Is Seidl's plan optimal for two particles with a Gaussian repulsion?

On a continuous line, the unit cells from x = 0 to 8 have constant densities ρ = A 0.05, B 0.1, C 0.15, D 0.2, E 0.35, F 0.6, G 0.35, H 0.2. Pairs at distance d repel with w = exp(−d²/72.25). V is the least mean repulsion of any plan, a joint distribution of the 2 positions with density ρ.

Bounds on V are rounded outwards (lower ones down, upper ones up), and percentages come from the printed numbers. Numbers after “at least” are rounded down, and those after “within” up, as is the constant κ.

With ∫xρ = 9.9 and ∫x²ρ ≈ 55.07, the mean d² of a pair is at most 2(55.07 − 98.01/2) ≈ 12.1, which would need a fixed centre of mass. As w is falling and convex in d², V ≥ 0.845.

The running totals of ρ are 0.05, 0.15, 0.3, 0.5, 0.85, 1.45, 1.8, 2. Seidl's plan puts particles where they reach t and t + 1, for t uniform in (0, 1), moving linearly through
t | positions | repulsion, at the unrounded positions
0 | 0, 5.25 | 0.683
0.05 | 1, 5.33 | 0.771
0.15 | 2, 5.5 | 0.844
0.3 | 3, 5.75 | 0.901
0.45 | 3.75, 6 | 0.932
0.5 | 4, 6.14 | 0.938
0.8 | 4.86, 7 | 0.938
0.85 | 5, 7.25 | 0.932
1 | 5.25, 8 | 0.901
Integrating over t gives V ≤ 0.8983223. The plan would be optimal if w were convex in d, but w is concave below d ≈ 6.01. The tangent at d = 9.53 stays under w down to 0, and using it on that stretch makes w convex and gives V ≥ 0.7961612. The two differ because neighbours come within 2.15.

A plan on cell centres becomes a continuous one, with the same distances, when all particles slide together across their cells. This one gives V ≤ 0.8715:
probability | cells | d | repulsion, rounded
0.05 | AH | 7 | 0.5075
0.1 | BH | 6 | 0.6076
0.1 | CG | 4 | 0.8014
0.05 | CH | 5 | 0.7075
0.2 | DG | 3 | 0.8829
0.3 | EF | 1 | 0.9863
0.05 | EG | 2 | 0.9461
0.15 | FF | 0 | 1.0000

For a lower bound, take any plan and round each coordinate up or down at random, independently and without bias, to a mesh of spacing h. That adds a variance of h²/6 on average, so if w″ ≤ κ the repulsion rises by at most κh²/6 for each pair. Here w″ peaks at d² = 108.375, and κ = 0.0124 suffices. Whatever the plan, each cell's weight goes equally to its ends, giving node occupations m. So for any potential u on the nodes, the rounded plan costs at least the mesh bound, Σmu + min(repulsion − Σu), minimized over all their configurations. For h = 1, with an optimal u rounded:
x = 0, 1, 2, 3, 4, 5, 6, 7, 8: m = 0.025, 0.075, 0.125, 0.175, 0.275, 0.475, 0.475, 0.275, 0.1; u = 0, 0.0999, 0.2, 0.2938, 0.3571, 0.3972, 0.3835, 0.3019, 0.202
Rounded down, Σmu is 0.65616 and the minimum is 0.20554, with particles at 4 and 6.

Finer meshes, with upper bounds from sliding plans across cells of side h (the best of which stands for V in gap/V), give
h | nodes | mesh bound | κh²/6, rounded up | V ≥ | V ≤ | gap/V | time
1 | 9 | 0.8617 | 0.0021 | 0.8596 | 0.8715 | 1.4% | 0.01 s
1/2 | 17 | 0.86499 | 0.00052 | 0.86447 | 0.86739 | 0.34% | 0.01 s
1/4 | 33 | 0.86591 | 0.00013 | 0.86578 | 0.86654 | 0.088% | 0.02 s
1/8 | 65 | 0.866156 | 0.000033 | 0.866123 | 0.866308 | 0.021% | 0.03 s
1/16 | 129 | 0.866216 | 0.000009 | 0.866207 | 0.866255 | 0.0055% | 0.04 s
1/32 | 257 | 0.8662310 | 0.0000021 | 0.8662289 | 0.8662406 | 0.0014% | 0.1 s

In the finest mesh plan, particles come as close as 0.031, and the centre of mass has variance 0.11, against 1.1 in Seidl's. A particle's mean distance to its nearest neighbour, by its cell, is (uncertified)
cell | A | B | C | D | E | F | G | H
Seidl's plan | 4.79 | 3.92 | 3.12 | 2.42 | 2.15 | 3.08 | 2.15 | 2.42
mesh plan | 6.82 | 6.25 | 4.46 | 2.93 | 1.30 | 0.71 | 3.16 | 6.08

The best of these bounds are 0.8662289 ≤ V ≤ 0.8662406, so Seidl's plan is too high by at least 3.7%. Changing the range in w = exp(−d²/s), and taking the better of the mesh h = 1/16 and the bounds from Seidl's plan:
s | V ≥ | V ≤ | Seidl's plan | which is
6.25 | 0.34100 | 0.34129 | 0.34305 | too high by at least 0.51%
25 | 0.70310 | 0.70321 | 0.74128 | too high by at least 5.4%
182.25 | 0.9404 | 0.9406 | 0.9579 | too high by at least 1.8%
650.25 | 0.98231 | 0.98233 | 0.98795 | too high by at least 0.57%